Si–H stretches of bromochlorosilane with 3 quanta

In bromochlorosilane (SMILES Cl[SiH2]Br), take 2 Si–H bonds that share their Si atom, and no other motion. With Δrᵢ a bond's extension and Morse parameters a = 1.48 Å⁻¹, let xᵢ = aᵢΔrᵢ ∈ ℝ, pᵢ = −i∂/∂xᵢ and yᵢ = 1 − exp(−xᵢ). Masses, angles and B3LYP/def2-SVP force constants, rounded, give in cm⁻¹

H = 38(p₁² + p₂²) − p₁p₂ + 34100(y₁² + y₂²) + 510y₁y₂.

With eigenvalues E₀ ≤ E₁ ≤ … counted by multiplicity, enclose the cluster E₆ to E₉, in which the bonds share 3 quanta. All claims are about this model, not about experiment.

Bounds, including derived ones and the highest Ritz value, are rounded outwards (lower ones down, upper ones up), and the fraction paid for each cross term is rounded up. Percentages come from the printed numbers.

Uncoupled, the Morse levels are 2276.664(v + ½) − 38(v + ½)². In products of those states the cluster's diagonal energies are 8632.7 for |30⟩, |03⟩; 8785.8 for |21⟩, |12⟩. Moving one quantum gives elements such as ⟨30|H|21⟩ = −10.1 and ⟨21|H|12⟩ = −11.6; for harmonic bonds 1 and 2 with a single quantum it would be −0.5·29.96 + 255/29.96 = −6.5, where 29.96 is √(34100/38). The eigenvalues of this block are the usual local-mode estimate, and are not bounds.

To count levels, pay for each cross term out of its two squares (2|ab| ≤ a² + b²). That leaves 0.986 of the pᵢ² terms and 0.992 of the yᵢ² terms, so H is at least a sum of Morse oscillators with levels 2251.611(v + ½) − 37.468(v + ½)². It gives E₆ ≥ 8538, which is 93.4 too low. But it has just 10 states with at most 3 quanta, and the lowest of the others, |04⟩, proves E₁₀ ≥ 10489.9.

That is 1692 above the highest Ritz value in those 10 products, 8798.24, so Temple's inequality, with that Ritz vector's variance, gives E₉ ≥ 8796.51. For the other levels it would divide by spacings inside the cluster. Lehmann's method needs only the outer gap: if (H − λ)(H − 10489.9) is negative on a j-dimensional space, then E_(10−j) > λ. The table gives the distance between Lehmann's and Ritz's bounds before rounding (but with their floating-point margins), for three levels and for the widest in the cluster, which is also given relative to the cluster's spread of 166.

quanta in the basis | functions | E₀ | E₆ | E₉ | widest | widest/spread | time
≤ 3 | 10 | 0.00027 | 1.1 | 1.7 | 1.8 | 1.1% | 20 ms
≤ 5 | 21 | 1.6×10⁻⁶ | 0.13 | 0.12 | 0.28 | 0.17% | 20 ms
≤ 7 | 36 | 7.1×10⁻⁸ | 0.0019 | 0.0013 | 0.0027 | 0.0016% | 30 ms
≤ 9 | 55 | 7.0×10⁻⁸ | 3.8×10⁻⁵ | 2.8×10⁻⁵ | 3.9×10⁻⁵ | 2.3×10⁻⁵% | 40 ms

The best enclosures are 2257.68674 ≤ E₀ ≤ 2257.68675 and the following. The last column is the Ritz state's weight on products with all quanta in one bond, uncertified.

level | enclosure | block's eigenvalue | which is | weight
E₆ | [8631.40960, 8631.40965] | 8631.877 | too high | 0.99
E₇ | [8631.62131, 8631.62136] | 8632.090 | too high | 1.00
E₈ | [8774.42890, 8774.42895] | 8774.904 | too high | 0.01
E₉ | [8797.55311, 8797.55315] | 8798.008 | too high | 0.003

The same calculation encloses the lower clusters. The lowest 2 levels of a cluster span [12.289, 12.290] with 1 quantum, [2.2316, 2.2317] with 2 and [0.21166, 0.21176] with 3. So for these Si–H bonds the span provably shrinks from 1 to 3 quanta.

Gaps and ratios use the printed bounds unless stated. Intermediate decimals and uncertified values are each rounded from full precision.